Closed-form bounds for a C₂₄H₁₈ hydrocarbon with four hexagons in the Hubbard model

The molecule is C₂₄H₁₈, with the SMILES C=Cc1cccc2c1ccc1ccc(C=Cc3ccccc3)cc12. Its 24 carbons, numbered in that order, have one π orbital each, and the 27 bonds are 1–2–…–22, 23–24, 3–8, 7–24, 11–24, 14–23 and 17–22. The Hamiltonian is H = −t Σ hᵢⱼ + U Σ nᵢ↑nᵢ↓, where hᵢⱼ = Σσ (c†ᵢσ cⱼσ + h.c.) hops along a bond. Here t = 1 and U = 3, so energies are in units of t.

We bracket E₀, the lowest energy of this finite lattice model with 24 π electrons, from the bond graph and its spectrum. Working figures are rounded, while bounds come from interval arithmetic.

Bounds are rounded outwards (lower ones down, upper ones up), and working figures to the nearest. Gaps and percentages come from the printed bounds, and a percentage after “at least” is rounded down.

The graph is bipartite, with the 12 atoms 1, 3, 5, 7, 9, 11, 13, 15, 17, 19, 21 and 23 on one sublattice and 12 on the other, so by Lieb's theorem the ground state has spin 0. Its adjacency matrix A has no zero eigenvalues, and the eigenvalues are ±x, where y = x² solves y¹² − 27y¹¹ + 314y¹⁰ − … + 100 = 0. So x = 2.4787, 2.1837, 2.0680, 1.7102, 1.5161, 1.3636, 1.2043, 1.0718, 1, 0.7545, 0.6200 and 0.4184. Dropping the repulsion gives E₀ ≥ −2Σx ≥ −32.779.

Langer and Mattis's bound splits H − 18 by spin, into two copies of Tσ + 0.75Σsᵢ(nᵢσ − ½), where Tσ is one spin's hopping and sᵢ = 2nᵢ,−σ − 1 = ±1 is conserved. With s the diagonal matrix of those signs, each is at least −½tr√(A² + 0.5625 − 0.75(As + sA)). Changing sign on one sublattice reverses only the last term, so by concavity it can be dropped:
E₀ ≥ 18 − tr√(A² + 0.5625) ≈ 18 − 2(2.5897 + 2.3089 + 2.1998 + 1.8674 + 1.6915 + 1.5562 + 1.4187 + 1.3081 + 1.2500 + 1.0638 + 0.9731 + 0.8588) = −20.1720, and the certified bound is E₀ ≥ −20.173.

Counting closed walks avoids the eigenvalues. From tr A² = 54, Jensen's inequality gives E₀ ≥ 18 − 24√(9/4 + 0.5625) ≥ −22.250. The graph has 27 bonds, 37 two-bond paths, 51 three-bond paths, seven three-armed stars and four 6-cycles, so tr A⁴ = 2×27 + 4×37 = 202 and tr A⁶ = 2×27 + 12×37 + 6×51 + 12×7 + 12×4 = 936. The Gauss rule with these moments of y = x² has nodes at the roots of 483y² − 2889y + 2435, 1.0151 and 4.9662, with weights 16.4991 and 7.5009. It can only overestimate √(y + 0.5625), whose fourth derivative is negative, so E₀ ≥ −20.361, which recovers 91% of the 2.077 that Jensen lost.

For upper bounds, let the two spins fill the negative levels of −A with opposite staggered potentials ±Δ. At Δ = 0.9, with ω = √(x² + Δ²), each eigenvalue ±x contributes −x²/ω to the hopping energy and Δ/ω to the total staggered moment.

x | eigenvalues | ω | x²/ω | Δ/ω
2.4787 | 2 | 2.637 | 2.330 | 0.341
2.1837 | 2 | 2.362 | 2.019 | 0.381
2.0680 | 2 | 2.255 | 1.897 | 0.399
1.7102 | 2 | 1.933 | 1.513 | 0.466
1.5161 | 2 | 1.763 | 1.304 | 0.510
1.3636 | 2 | 1.634 | 1.138 | 0.551
1.2043 | 2 | 1.503 | 0.965 | 0.599
1.0718 | 2 | 1.400 | 0.821 | 0.643
1.0000 | 2 | 1.345 | 0.743 | 0.669
0.7545 | 2 | 1.174 | 0.485 | 0.767
0.6200 | 2 | 1.093 | 0.352 | 0.823
0.4184 | 2 | 0.993 | 0.176 | 0.906

The hopping energy is −27.486, and the moment per atom is m = 0.5879. Each atom's double occupancy is (1 − mᵢ²)/4, and uneven moments only lower the total, so this spin-density wave's repulsion is at most 18(1 − m²) ≈ 11.779, and E₀ ≤ −15.706. A self-consistent unrestricted determinant reaches −15.769, with |n↑ − n↓| = 0.77 (1), 0.63 (15, 16), 0.62 (2), 0.61 (23), 0.60 (4, 10), 0.59 (6, 9, 12, 13, 18, 22), 0.57 (5, 20), 0.56 (19, 21), 0.50 (3), 0.48 (7, 8, 14, 24) and 0.47 (11, 17) on the atoms in brackets.

The free determinant Φ can also be mixed with Σ(nᵢ↑ − ½)(nᵢ↓ − ½)Φ. Φ's bond orders pᵢⱼ = (sign A)ᵢⱼ run from 0.424 on 2–3 to 0.900 on 1–2. Before rounding, they have Σp⁴ = 4.5814 over all pairs and Σp³ = 6.6827 over bonds. By Wick's theorem the new state has norm² v = (24 + 2×4.5814)/16 = 2.0727, and lies (32.7786 + 2×6.6827)/(4v) = 5.5657 above Φ. This two-state mixture has about −14.7786 + 2.78285 − √(2.78285² + 9v), and gives E₀ ≤ −17.133.

A product of singlets puts the six-electron ground state on the hexagons {3, 4, 5, 6, 7, 8}, {11, 12, 13, 14, 23, 24} and {17, 18, 19, 20, 21, 22} (at most −4.4333 each) and the two-electron one on 1–2, 9–10 and 15–16 (1.5 − √6.25 = −1.0000 each). The other six bonds average to zero, so E₀ ≤ −16.299.

With the two-state mixture, −20.173 ≤ E₀ ≤ −17.133, a gap of 18% of that state's binding energy from separate atoms. A matrix-product state of bond dimension 200 reaches −18.467, so at least 43% of that gap is on the upper side. Redoing the closed-form constructions at other U, with Δ retuned (to 0, the free determinant, for U ≤ 2), gives:

U | E₀ ≥ | ≤ spin-density wave | ≤ two-state mixture | ≤ product of singlets | gap to the best of these
0.5 | −29.956 | −29.778 | −29.870 | −27.122 | 0.29%
1 | −27.472 | −26.778 | −27.129 | −24.487 | 1.3%
2 | −23.371 | −20.778 | −22.000 | −19.936 | 6.2%
4 | −17.638 | −12.430 | −12.391 | −13.491 | 31%
8 | −11.399 | −6.599 | 6.156 | −7.560 | 51%
16 | −6.404 | −3.355 | 42.802 | −3.919 | 63%